Sums of squares for a spin-½ chain with XXZ, XZ and ZZ terms

Each site n ∈ ℤ has a spin ½, with Pauli matrices Xₙ, Yₙ, Zₙ, and

H = Σₙ [−XₙXₙ₊₁Zₙ₊₂ − 0.25 XₙZₙ₊₁ + ZₙZₙ₊₁].

Bound the ground-state energy per site, e, by writing H as a constant plus squares.

Bounds are rounded outwards (lower ones down, upper ones up). Gaps come from the printed numbers.

Term by term, e ≥ −2.25. Anticommuting terms do better, with a term shared among its translates where that helps: (−0.5X₁X₂Z₃ + Z₂Z₃ − 0.5X₃X₄Z₅ − 0.25X₃Z₄)² = 1.5625, so e ≥ −1.25.

A square A†A has a nonnegative mean, and a Pauli string's lies in [−1, 1]. Write ≃ for equality once summed over translates.
A = 5 + 4Z₂Z₃ − X₃Z₄ − 2X₁X₂Z₃ − 2X₃X₄Z₅ has A†A = 50 + 40Z₂Z₃ − 10X₃Z₄ − 20X₁X₂Z₃ − 20X₃X₄Z₅ ≃ 50 − 10X₁Z₂ + 40Z₁Z₂ − 40X₁X₂Z₃.
The summand of H is then ≃ 0.025 A†A − 1.25, so e ≥ −1.25. That does no better than the anticommuting sets.

Matrix-product states of bond dimension χ give e ≤ −1.207 (χ = 2), −1.2144 (χ = 4) and −1.2145 (χ = 8 to 32). The best product state found has −1.0154, which puts the correlation energy at about 0.1991. Gaps to −1.2145 below are fractions of that.

A semidefinite program finds the best squares built from all strings, of limited length, in a window of sites, with leftover terms of H bounded by their size:

most factors | most sites spanned | window | strings | e ≥ | gap | time
1 | 1 | 4 | 13 | −2.031 | 410% | 0.02 s
1 | 1 | 12 | 37 | −2.031 | 410% | 0.03 s
2 | 2 | 4 | 40 | −1.377 | 82% | 0.03 s
2 | 2 | 10 | 112 | −1.323 | 54% | 0.4 s
2 | 3 | 6 | 100 | −1.283 | 34% | 0.3 s
3 | 3 | 4 | 112 | −1.377 | 82% | 0.2 s
3 | 3 | 6 | 208 | −1.2207 | 3.1% | 3 s
2 | 3 | 10 | 184 | −1.272 | 29% | 2 s

So −1.2207 ≤ e ≤ −1.2145. The lower bound comes from the row (3, 3, 6), by a separate certificate that is not printed. The row (2, 3, 6) falls from −1.283 to −1.316 when the squares may not use Xₙ anywhere, −1.306 without XₙZₙ₊₁, −1.293 without YₙZₙ₊₁, −1.290 without ZₙZₙ₊₁, −1.289 without ZₙZₙ₊₂, −1.289 without the identity, −1.287 without YₙXₙ₊₁ and −1.285 without Zₙ. Other strings, which it uses no more than these, were not tested.

uncertified mean | best row's optimum | trial state
XₙXₙ₊₁Zₙ₊₂ | 0.353 | 0.336
XₙZₙ₊₁ | 0.104 | 0.106
ZₙZₙ₊₁ | −0.842 | −0.852